A particle in a polyiamond of 18 triangles

·· ▲A ·· ▲B ▼C ▲D
▲E ▼F ▲G ▼H ▲I ··
▼J ▲K ▼L ▲M ▼N ··
·· ▼O ▲P ▼Q ▲R ··

These equilateral triangles of side 1 are joined along their common edges. Bound the lowest eigenvalue λ₁ of the continuum −∇² with hard walls. Where is the particle?

Bounds are rounded outwards (lower ones down, upper ones up), and the tabulated levels μ are rounded down. Gaps come from the printed bounds.

The area is 9√3/2, so Faber–Krahn gives λ₁ ≥ 2.331. Along the three lattice directions, chord lengths ℓ are at most (4, 4, 3) in G and L; (4, 3, 3) in K and M; (4, 3, 2) in F, H, O and Q. Each chord costs at least π²/ℓ², |∇ψ|² is 2/3 of the three squared derivatives' sum, and no triangle, listed or not, has a smaller Σ1/ℓ² than the first, so λ₁ ≥ (2π²/3)(1/16 + 1/16 + 1/9) ≥ 1.553.

Crouzeix–Raviart functions are linear on each triangle and match only at edge midpoints. Their lowest level μ obeys μu = 16u − 4s, where s sums u over the other edges of an edge's two triangles. By Collatz–Wielandt, the largest s/u for any positive u on the 20 inner edges bounds μ from below:

edge | u | s | s/u ≤
AF | 34 | 40 + 73 = 113 | 3.324
BC | 14 | 40 + 5 = 45 | 3.215
BH | 40 | 14 + 75 + 43 = 132 | 3.300
CD | 5 | 14 | 2.800
EF | 40 | 34 + 26 + 73 = 133 | 3.325
EJ | 26 | 40 + 46 = 86 | 3.308
FG | 73 | 34 + 40 + 75 + 95 = 244 | 3.343
GH | 75 | 40 + 73 + 95 + 43 = 251 | 3.347
GL | 95 | 73 + 75 + 82 + 87 = 317 | 3.337
HI | 43 | 40 + 75 + 29 = 144 | 3.349
IN | 29 | 43 + 53 = 96 | 3.311
JK | 46 | 26 + 82 + 46 = 154 | 3.348
KL | 82 | 95 + 46 + 46 + 87 = 274 | 3.342
KO | 46 | 46 + 82 + 25 = 153 | 3.327
LM | 87 | 95 + 82 + 53 + 61 = 291 | 3.345
MN | 53 | 29 + 87 + 61 = 177 | 3.340
MQ | 61 | 87 + 53 + 35 + 29 = 204 | 3.345
OP | 25 | 46 + 35 = 81 | 3.240
PQ | 35 | 61 + 25 + 29 = 115 | 3.286
QR | 29 | 61 + 35 = 96 | 3.311

So μ ≥ 16 − 4×144/43 = 112/43, from HI. Liu's bound 1/λ₁ ≤ 1/μ + (0.1893h)² allows for what such functions miss on triangles of side h. With h = 1 it gives λ₁ ≥ 2.382. From above, take a continuous piecewise linear ψ with these values on the lattice with h = 1/2, where dots lie on the wall:

         ·       ·   ·   ·
       ·   ·   ·   1   0   ·
     ·   4   ·   4   ·   ·   ·
   ·   8  12  12   8   ·
 ·   7  15  19  16   7   ·
   ·  11  18  19  11   ·
     ·  10  15  12   ·
       ·   7   8   4   ·
         ·   ·   ·   ·   ·

With Σψ² = 2914 and Σψψ′ = 7077 over neighbouring pairs, λ₁ ≤ 32(8742 − 7077)/(8742 + 7077) ≤ 3.369. On finer meshes, the same two methods give:

h | edges | μ | lower | upper | gap/upper | time
1/2 | 94 | 2.91206 | 2.838 | 3.360 | 16% | 8 ms
1/4 | 404 | 3.0148 | 2.994 | 3.170 | 5.6% | 10 ms
1/8 | 1672 | 3.054 | 3.048 | 3.112 | 2.1% | 30 ms
1/16 | 6800 | 3.069 | 3.067 | 3.092 | 0.81% | 0.3 s (also bounding λ₂ to λ₅)

Given λ₂ ≥ 7.08 from the last mesh, Lehmann–Goerisch with 1649 quartic functions narrows this to 3.079471 ≤ λ₁ ≤ 3.079556.

From the largest down, the probabilities in the best trial state, and in brackets those of the Crouzeix–Raviart eigenvector at h = 1 (both uncertified), are L 23.4% (21.2%), G 15.6% (18.1%), M 13.4% (12.7%), K 11.9% (9.9%), H 6.0% (8.1%), F 5.5% (7.3%), Q 4.7% (5.1%), N 3.7% (3.3%), J 3.4% (2.5%), O 3.2% (2.4%), I 3.0% (2.4%), E 2.8% (2.0%) and the other six together 3.4% (5.0%).